When does the tail 1/r⁴ + 4/r⁵ outside a hard core first bind in four dimensions, ℓ = 0? Pointwise and averaged bounds

Take H = −∇² − g v(r) (ħ = 1, mass ½) in the continuum in four dimensions, with v(r) = 1/r⁴ + 4/r⁵ outside a hard core at r = 1, where the wavefunction vanishes. Bound states with ℓ = 0 appear at g = g₁, g₂, …. Write the radial function at zero energy as f/r², and bound g₁ by iterating from f₀ = 1 − 1/r. Compare the start 1 − 1/r², and the case of ℓ = 1.

Bounds are rounded outwards (lower ones down, upper ones up), and Temple's parameter ρ is rounded down. Errors and gaps come from the printed numbers.

Let h = Gf be the bounded solution of −h″ + h′/r = v f with h(1) = 0. G has a positive kernel and eigenvalues 1/gⱼ, so g₁ lies between the extremes of f/Gf for any positive f (Collatz–Wielandt). Put fₙ₊₁ = Gfₙ.

v f₀ = 1/r⁴ + 3/r⁵ − 4/r⁶
f₁ = 19/120 − 1/(8r²) − 1/(5r³) + 1/(6r⁴)
f₀/f₁ has an interior minimum just above 4.35 at r ≈ 1.6, and has its maximum 1/(19/120) = 120/19 ≈ 6.3158 at r = ∞.
v f₁ = 19/(120r⁴) + 19/(30r⁵) − 1/(8r⁶) − 7/(10r⁷) − 19/(30r⁸) + 2/(3r⁹)
f₂ = 517/15120 − 19/(960r²) − 19/(450r³) + 1/(192r⁴) + 1/(50r⁵) + 19/(1440r⁶) − 2/(189r⁷)
f₁/f₂ has an interior minimum just above 4.473 at r ≈ 1.5, and has its maximum (19/120)/(517/15120) = 2394/517 ≈ 4.6306 at r = ∞.
v f₂ = 517/(15120r⁴) + 517/(3780r⁵) − 19/(960r⁶) − 437/(3600r⁷) − 2357/(14400r⁸) + 49/(1200r⁹) + 671/(7200r¹⁰) + 319/(7560r¹¹) − 8/(189r¹²)
f₃ = 1649497/217728000 − 517/(120960r²) − 517/(56700r³) + 19/(23040r⁴) + 437/(126000r⁵) + 2357/(691200r⁶) − 7/(10800r⁷) − 671/(576000r⁸) − 29/(68040r⁹) + 1/(2835r¹⁰)
f₂/f₃ has an interior minimum just above 4.4905 at r ≈ 1.5, and has its maximum (517/15120)/(1649497/217728000) = 7444800/1649497 ≈ 4.5134 at r = ∞.

G is symmetric, so aᵢ₊ⱼ = ∫₁^∞ v fᵢ fⱼ dr/r depends only on i + j, and each aₖ/aₖ₊₁ is a Rayleigh quotient above g₁.
a₀ = 1/4 + 2/5 − 7/6 + 4/7 = 23/420 ≈ 0.05476190
a₁ = 19/480 + 19/200 − 91/720 − 23/280 + 1/120 + 13/90 − 1/15 = 613/50400 ≈ 0.01216270, a₀/a₁ = 2760/613 ≈ 4.502447
a₂ = 182347/67392000 ≈ 0.002705766, a₁/a₂ = 5737680/1276429 ≈ 4.495103
a₃ ≈ 0.00060206599, a₂/a₃ ≈ 4.494136
a₄ ≈ 0.00013397116, a₃/a₄ ≈ 4.493997

Temple's inequality needs a number ρ ≤ g₂. Here Tr G = ∫₁^∞ r v (1 − 1/r²) dr/2 = 47/120 ≈ 0.39167, so g₁ ≤ a₁/a₂ ≤ 4.496 gives g₂ ≥ 1/(47/120 − 1/4.496) ≥ 5.9. With ρ = 5.9, g₁ ≥ (ρaₖ₊₁ − aₖ)/(ρaₖ₊₂ − aₖ₊₁) if the numerator is positive, and k = 0 gives about 0.0169980/0.00380132. The row for fₙ gives the extremes of fₙ₋₁/fₙ, and then Temple's lower and Rayleigh's upper bound from the unrounded moments up to a₂ₙ, each pair with its relative gap.

iterate | least ratio | greatest | gap/g₁ | Temple | Rayleigh | gap/g₁
f₁ | 4.35 | 6.32 | 44% | 4.471 | 4.4952 | 0.54%
f₂ | 4.473 | 4.64 | 3.7% | 4.49355 | 4.493998 | 0.010%
f₃ | 4.4905 | 4.514 | 0.52% | 4.493958 | 4.4939711 | 0.00029%

A validated node count gives 4.49396991 < g₁ < 4.49396992, and g₂ ≈ 16.13. Measured from the middle of that interval, the last step divided the least ratio's error by 6.0 and Rayleigh's by 24. Knowing g₂ ≥ 16.1 would raise Temple's bound at f₂ to 4.493943, and cut its error from 0.0093% to 0.00060%.

Starting instead from f₀ = 1 − 1/r²:
v f₀ = 1/r⁴ + 4/r⁵ − 1/r⁶ − 4/r⁷
f₁ = 33/140 − 1/(8r²) − 4/(15r³) + 1/(24r⁴) + 4/(35r⁵)
f₀/f₁ has an interior minimum just above 4.17 at r ≈ 3.0, and has its maximum, from the slopes, 2/(131/420) = 840/131 ≈ 6.4122 at r = 1.
v f₁ = 33/(140r⁴) + 33/(35r⁵) − 1/(8r⁶) − 23/(30r⁷) − 41/(40r⁸) + 59/(210r⁹) + 16/(35r¹⁰)
f₂ = 228733/4233600 − 33/(1120r²) − 11/(175r³) + 1/(192r⁴) + 23/(1050r⁵) + 41/(1920r⁶) − 59/(13230r⁷) − 1/(175r⁸)
f₁/f₂ has its minimum (33/140)/(228733/4233600) = 997920/228733 ≈ 4.3628 at r = ∞, and has its maximum, from the slopes, (131/420)/(2849/43200) = 94320/19943 ≈ 4.7295 at r = 1. Indeed f₁ − (997920/228733)f₂ = z²(1 − z)(681555 + 2135539z + 5775294z² + 9371934z³ − 8528256z⁴ − 4790016z⁵)/192135720 ≥ 0, with z = 1/r.
a₀ = 1/4 + 4/5 − 1/3 − 8/7 + 1/8 + 4/9 = 361/2520 ≈ 0.1432540
a₁ = 33/560 + 33/175 − 101/1680 − 359/1470 − 9/80 + 22/189 + 83/560 − 59/2310 − 4/105 = 92101/2910600 ≈ 0.03164330, a₀/a₁ = 416955/92101 ≈ 4.527150
a₂ ≈ 0.0070285126, a₁/a₂ ≈ 4.502134
So a₁/a₂ gives g₁ ≤ 4.5022, an error of 0.18% instead of 0.027%, and f₁/f₂ lies between 4.36 and 4.73, a gap of 8.2% instead of 3.7%.

For ℓ = 1, the radial function is f/r³, −h″ + 3h′/r = v f with h(1) = 0, and aᵢ₊ⱼ = ∫₁^∞ v fᵢ fⱼ dr/r³. From f₀ = 1 − 1/r:
v f₀ = 1/r⁴ + 3/r⁵ − 4/r⁶
f₁ = 17/168 − 1/(12r²) − 1/(7r³) + 1/(8r⁴)
f₀/f₁ has an interior minimum just above 7.06 at r ≈ 1.8, and has its maximum, from the slopes, 1/(2/21) = 21/2 = 10.5 at r = 1.
v f₁ = 17/(168r⁴) + 17/(42r⁵) − 1/(12r⁶) − 10/(21r⁷) − 25/(56r⁸) + 1/(2r⁹)
f₂ = 25285/1862784 − 17/(2016r²) − 17/(882r³) + 1/(384r⁴) + 2/(189r⁵) + 5/(672r⁶) − 1/(154r⁷)
f₁/f₂ has an interior minimum just above 7.31 at r ≈ 2.1, and has its maximum, from the slopes, (2/21)/(5669/465696) = 44352/5669 ≈ 7.8236 at r = 1.
a₀ = 1/6 + 2/7 − 7/8 + 4/9 = 11/504 ≈ 0.02182540
a₁ = 17/1008 + 17/392 − 41/672 − 11/252 + 1/336 + 53/616 − 1/24 = 151/51744 ≈ 0.002918213, a₀/a₁ = 3388/453 ≈ 7.479029
a₂ = 90553/231154560 ≈ 0.0003917422, a₁/a₂ = 7420140/996083 ≈ 7.449319
a₃ ≈ 0.00005263778, a₂/a₃ ≈ 7.442225
a₄ ≈ 7.074714×10⁻⁶, a₃/a₄ ≈ 7.440270
Tr G² = 8927/423360 ≈ 0.021086 and g₁ ≤ a₁/a₂ ≤ 7.45 allow ρ = 18. Temple's quotient at f₂ is about 0.000555738/0.0000747071, so the moments give 7.43889 ≤ g₁ ≤ 7.44027, while f₁/f₂ lies between 7.31 and 7.83. These gaps are 0.019% and 7.0% of the node count's g₁ ≈ 7.439.